Moment hierarchy for the transverse-field Ising ferromagnet on the quartz net, h = 4

Spins 1/2 with Pauli matrices X, Y, Z sit on the infinite quartz net (a chiral four-coordinated net). Its 3D cell has three sites (A1 to A3), and A2(−1,−1,0) is A2 shifted by (−1,−1,0) cells. Each cell's six bonds are equivalent, with J = −1: A1–A2, A1–A2(−1,−1,0), A1–A3(0,0,1), A1–A3(0,−1,1), A2–A3, A2–A3(1,0,0).
H = Σ J ZᵢZⱼ − h Σ Xᵢ counts each bond once, with h = 4. Bound the ground-state energy per site, e.

Bounds and proved ranges are rounded outwards (lower ends down, upper ends up). Gaps and percentages come from the printed numbers.

Let z be the mean of ⟨ZZ⟩ over the bonds and x that of ⟨X⟩ over the sites. Then e = −2z − 4x. A site's X term anticommutes with its half of its bonds, of norm 2. Their squares add, so e ≥ −√(4² + 2²) ≥ −4.4722.

Any state bounds e from above. These repeat a unit along the given cell vectors, perhaps with commuting or disjoint gates on top, so that interval arithmetic can evaluate them on the infinite lattice.
optimized unit | repeated by | e ≤
three unentangled spins | (1,0,0) (0,1,0) (0,0,1) | −4 + 10⁻⁶
three spins with 6 commuting gates exp(−iθSᶻSᶻ), one a bond, in local axes | (1,0,0) (0,1,0) (0,0,1) | −4.1204
one 15-site cluster | (1,2,0) (1,0,1) (1,−1,−1) | −4.0757
one 15-site cluster joined by three 4-site and one 2-site gate | (2,2,−1) (1,0,1) (0,1,1) | −4.1159

The matrix ⟨P†Q⟩ over any list of operators is positive semidefinite in every state. A ground state averaged over symmetries keeps its energy, so entries can be equated under translations and 12 point operations, and many vanish or coincide by spin symmetries and time reversal. Optimizing over the remaining entries, or moments, is a semidefinite program, whose dual certificate is verified in interval arithmetic. The list is centred on A1, with 1 included, and reach is the sum of an operator's sites' distances from the centre, in bonds. For example, with A1, A2, A3(0,0,1), A2(−1,−1,0) as sites 0 to 3, the matrix's real part includes
P \ Q | Z₀ | Z₁ | Z₂ | Z₃ | iY₀
Z₀ | 1 | z | z | z | x
Z₁ | z | 1 | ⟨Z₁Z₂⟩ | ⟨Z₁Z₃⟩ | 0
Z₂ | z | ⟨Z₁Z₂⟩ | 1 | ⟨Z₂Z₃⟩ | 0
Z₃ | z | ⟨Z₁Z₃⟩ | ⟨Z₂Z₃⟩ | 1 | 0
iY₀ | x | 0 | 0 | 0 | 1

rung | operators added (how many) | moments | e ≥ | relative gap to −4.1204 | uncertified z, x | seconds
1 | X, Y, Z to reach 1 (15); H's own bond strings to reach 1 (4) | 16 | −4.2038 | 2.0% | 0.26, 0.92 | <0.1
2 | X, Y, Z to reach 2 (51); H's own bond strings to reach 3 (16) | 121 | −4.1409 | 0.50% | 0.17, 0.95 | <0.1
3 | other Pauli strings on bonds to reach 1 (32) | 205 | −4.1365 | 0.39% | 0.16, 0.95 | <0.1
4 | products of spins two steps apart to reach 2 (162) | 789 | −4.1356 | 0.37% | 0.16, 0.96 | 0.8
5 | three-spin products to reach 2 (162) | 874 | −4.1355 | 0.37% | 0.15, 0.96 | 2
6 | X, Y, Z to reach 3 (141); H's own bond strings to reach 5 (52) | 3355 | −4.1293 | 0.22% | 0.14, 0.96 | 16
Three-spin products live on connected triples.

Starting from rung 5's −4.1355, each group of operators is either dropped or extended by one shell, and the extensions' gains were used to choose rung 6:
operators | e ≥ if dropped | next reach (how many) | moments | e ≥ if extended
X, Y, Z | −4.1355 | 3 (141) | 2517 | −4.1293
H's own bond strings | −4.1355 | 5 (52) | 1694 | −4.1353
other Pauli strings on bonds | −4.1355 | 3 (128) | 2405 | −4.1352
products of spins two steps apart | −4.1357 | not run | – | –
three-spin products | −4.1356 | not run | – | –
Of the extensions that were run, that of X, Y, Z gains most, 0.0062 or 41% of that rung's gap.

Rung 6 raises the −4.4722 found by hand to −4.1293, with a separate certificate that isn't printed. So −4.1293 ≤ e ≤ −4.1204, which is 0.1204 to 0.1293 below the unentangled state's −4. Quantum Monte Carlo on 1152 sites at temperature 1/10 gives an uncertified −4.1279 ± 0.0014. Minimizing and maximizing a mean under rung 5 and e ≤ −4.1204 bounds it too.
symmetry-averaged mean | rung 6, uncertified | best trial state | proved range
z | 0.137 | 0.116 | 0.096 to 0.229
x | 0.964 | 0.972 | 0.916 to 0.983
ZZ on A1–A3 (2 steps) | 0.037 | not run | −0.016 to 0.159
ZZ on A1–A1(0,1,0) (2 steps) | 0.036 | not run | −0.017 to 0.160
ZZ on A1–A2(−1,0,0) (3 steps) | 0.022 | not run | −0.059 to 0.173
ZZ on A1–A1(0,0,1) (3 steps) | 0.023 | not run | −0.101 to 0.190
ZZ on A1–A1(1,0,0) (4 steps) | 0.020 | not run | not run

At other values of h, rung 5 and a state with commuting gates, its repeating unit and angles chosen afresh for each row, give these bounds, beside the rung's uncertified means:
h | e ≥ | e ≤ | relative gap | z | x | ZZ on A1–A3
1 | −2.1259 | −2.1256 | 0.014% | 0.94 | 0.25 | 0.94
2 | −2.5173 | −2.5104 | 0.27% | 0.72 | 0.54 | 0.71
3 | −3.2152 | −3.1802 | 1.1% | 0.33 | 0.85 | 0.26
5 | −5.1039 | −5.0976 | 0.12% | 0.11 | 0.98 | 0.03
6 | −6.0853 | −6.0819 | 0.056% | 0.09 | 0.98 | 0.02
8 | −8.0632 | −8.0619 | 0.016% | 0.06 | 0.99 | 0.01